Critical couplings of the tail 1/r⁸ + 1/r¹² outside a hard core, from Birman–Schwinger traces

In the continuum in three dimensions, H = −∇² − g v(r) (ħ = 1, mass ½), with v(r) = 1/r⁸ + 1/r¹² outside a hard core at r = 1, where the wavefunction vanishes. Bound states with ℓ = 0 appear at couplings g₁ < g₂ < …. Bound the first two from the sums Tₙ = Σⱼ gⱼ⁻ⁿ, then repeat for ℓ = 1 and for ℓ = 2.

Bounds are rounded outwards (lower ones down, upper ones up). Percentages come from the printed numbers.

At zero energy the decaying radial function is f/r, with f″ = −g v f and f(∞) = 1. It fits the core when the Jost function D(g) = f(1) vanishes. In f = Σ(−g)ⁿfₙ, with f₀ = 1, the step from v fₙ to fₙ₊₁ turns r^(−p) into r^(2−p)/((p − 2)(p − 1)). With D = Σ(−g)ⁿdₙ:

v f₀ = 1/r⁸ + 1/r¹²
f₁ = 1/(42r⁶) + 1/(110r¹⁰)
d₁ = 1/42 + 1/110 = 38/1155 ≈ 0.03290043
v f₁ = 1/(42r¹⁴) + 38/(1155r¹⁸) + 1/(110r²²)
f₂ = 1/(6552r¹²) + 19/(157080r¹⁶) + 1/(46200r²⁰)
d₂ = 1/6552 + 19/157080 + 1/46200 = 9043/30630600 ≈ 0.0002952276
d₃ ≈ 1.213361×10⁻⁶, d₄ ≈ 2.847783×10⁻⁹, d₅ ≈ 4.316508×10⁻¹², d₆ ≈ 4.570937×10⁻¹⁵

Decimals are shown rounded, and later steps use unrounded values. D is the determinant Π(1 − g/gⱼ) of a positive kernel, so T₁ = d₁, T₂ = d₁T₁ − 2d₂, and so on by Newton's identities:

T₂ = 1444/1334025 − 9043/15315300 = 12893/26206180 ≈ 0.00049198319
T₃ = 244967/15134068950 − 171817/17689171500 + 17801881/4890514414500 ≈ 0.000010113426
T₄ ≈ 3.3273609×10⁻⁷ − 1.4524704×10⁻⁷ + 3.9920108×10⁻⁸ − 1.1391130×10⁻⁸ ≈ 2.1601803×10⁻⁷
T₅ ≈ 4.6461663×10⁻⁹, T₆ ≈ 1.0007116×10⁻¹⁰

Positivity means Tₙ^(−1/n) < g₁ < Tₙ₋₁/Tₙ. By Bonferroni's inequalities, the first zero of D cut off at order n is a lower bound for odd n and an upper one for even n. A validated node count gives 46.411179 < g₁ < 46.411180, and brackets give each printed bound's relative error, from the middle of that interval.

n | Tₙ^(−1/n) | Tₙ₋₁/Tₙ | zero at order n
1 | 30.3 (35%) | none | 30.3 (35%)
2 | 45.0 (3.0%) | 66.9 (44%) | none
3 | 46.24 (0.37%) | 48.7 (4.9%) | 45.49 (2.0%)
4 | 46.384 (0.059%) | 46.82 (0.88%) | 46.484 (0.16%)
5 | 46.4067 (0.0097%) | 46.494 (0.18%) | 46.4075 (0.0079%)
6 | 46.41038 (0.0017%) | 46.429 (0.038%) | 46.41132 (0.00030%)

Four traces also define a 2×2 Ritz problem, (T₁ − gT₂)(T₃ − gT₄) = (T₂ − gT₃)², or g² − 533.4156g + 22695.68 = 0. Its roots G₁ ≈ 46.6229 and G₂ ≈ 486.79 give g₁ ≤ 46.63, 1.9 times closer than T₃/T₄, and g₂ ≤ 487. Taking G₂⁻⁴ ≈ 1.78×10⁻¹¹ out of T₄ raises that trace's bound from 46.38499 to g₁ ≥ 46.38594, which removes 3.6% of its error. Taking G₁⁻² ≈ 0.00046005 out of T₂ gives g₂ ≥ 176, which is 18% below the node count's g₂ ≈ 214.71.

For ℓ = 1, the divisor is (p − 2)(p + 1):
v f₀ = 1/r⁸ + 1/r¹²
f₁ = 1/(54r⁶) + 1/(130r¹⁰)
d₁ = 1/54 + 1/130 = 46/1755 ≈ 0.02621083
v f₁ = 1/(54r¹⁴) + 46/(1755r¹⁸) + 1/(130r²²)
f₂ = 1/(9720r¹²) + 23/(266760r¹⁶) + 1/(59800r²⁰)
d₂ = 1/9720 + 23/266760 + 1/59800 = 56827/276096600 ≈ 0.0002058229
d₃ ≈ 7.694096×10⁻⁷, d₄ ≈ 1.677658×10⁻⁹
T₂ = 2116/3080025 − 56827/138048300 = 296503/1076776740 ≈ 0.0002753616
T₃ = 296503/41081373450 − 56827/10533685500 + 83250049/36066636906300 ≈ 4.130897×10⁻⁶
T₄ ≈ 1.08274214×10⁻⁷ − 5.6675727×10⁻⁸ + 2.0166861×10⁻⁸ − 6.710633×10⁻⁹ ≈ 6.505472×10⁻⁸
Then g² − 668.3980g + 38209.71 = 0, so 62.617 ≤ g₁ ≤ 63.13 and, from T₂, 202 ≤ g₂ ≤ 606.

For ℓ = 2, the divisor is (p − 2)(p + 3):
v f₀ = 1/r⁸ + 1/r¹²
f₁ = 1/(66r⁶) + 1/(150r¹⁰)
d₁ = 1/66 + 1/150 = 6/275 ≈ 0.02181818
v f₁ = 1/(66r¹⁴) + 6/(275r¹⁸) + 1/(150r²²)
f₂ = 1/(13464r¹²) + 1/(15400r¹⁶) + 1/(75000r²⁰)
d₂ = 1/13464 + 1/15400 + 1/75000 = 44927/294525000 ≈ 0.0001525405
d₃ ≈ 5.235624×10⁻⁷, d₄ ≈ 1.066950×10⁻⁹
T₂ = 36/75625 − 44927/147262500 = 276923/1619887500 ≈ 0.0001709520
T₃ = 276923/74244843750 − 44927/13499062500 + 5306277979/3378315878437500 ≈ 1.972392×10⁻⁶
T₄ ≈ 4.303401×10⁻⁸ − 2.607711×10⁻⁸ + 1.142318×10⁻⁸ − 4.267798×10⁻⁹ ≈ 2.411228×10⁻⁸
Then g² − 815.2425g + 59597.26 = 0, so 80.25 ≤ g₁ ≤ 81.19 and, from T₂, 227 ≤ g₂ ≤ 735.

In these two cases node counts give g₁ ≈ 62.678 and 80.374, and g₂ ≈ 251.56 and 289.56, so g₂/g₁ goes from 4.63 to 4.01 and 3.60. Bargmann's 1/T₁ now falls short of g₁ by 39% and 43%, and T₂^(−1/2) by 3.9% and 4.8%. Since 81.19 < 176, the first ℓ = 2 level binds before the second ℓ = 0 level.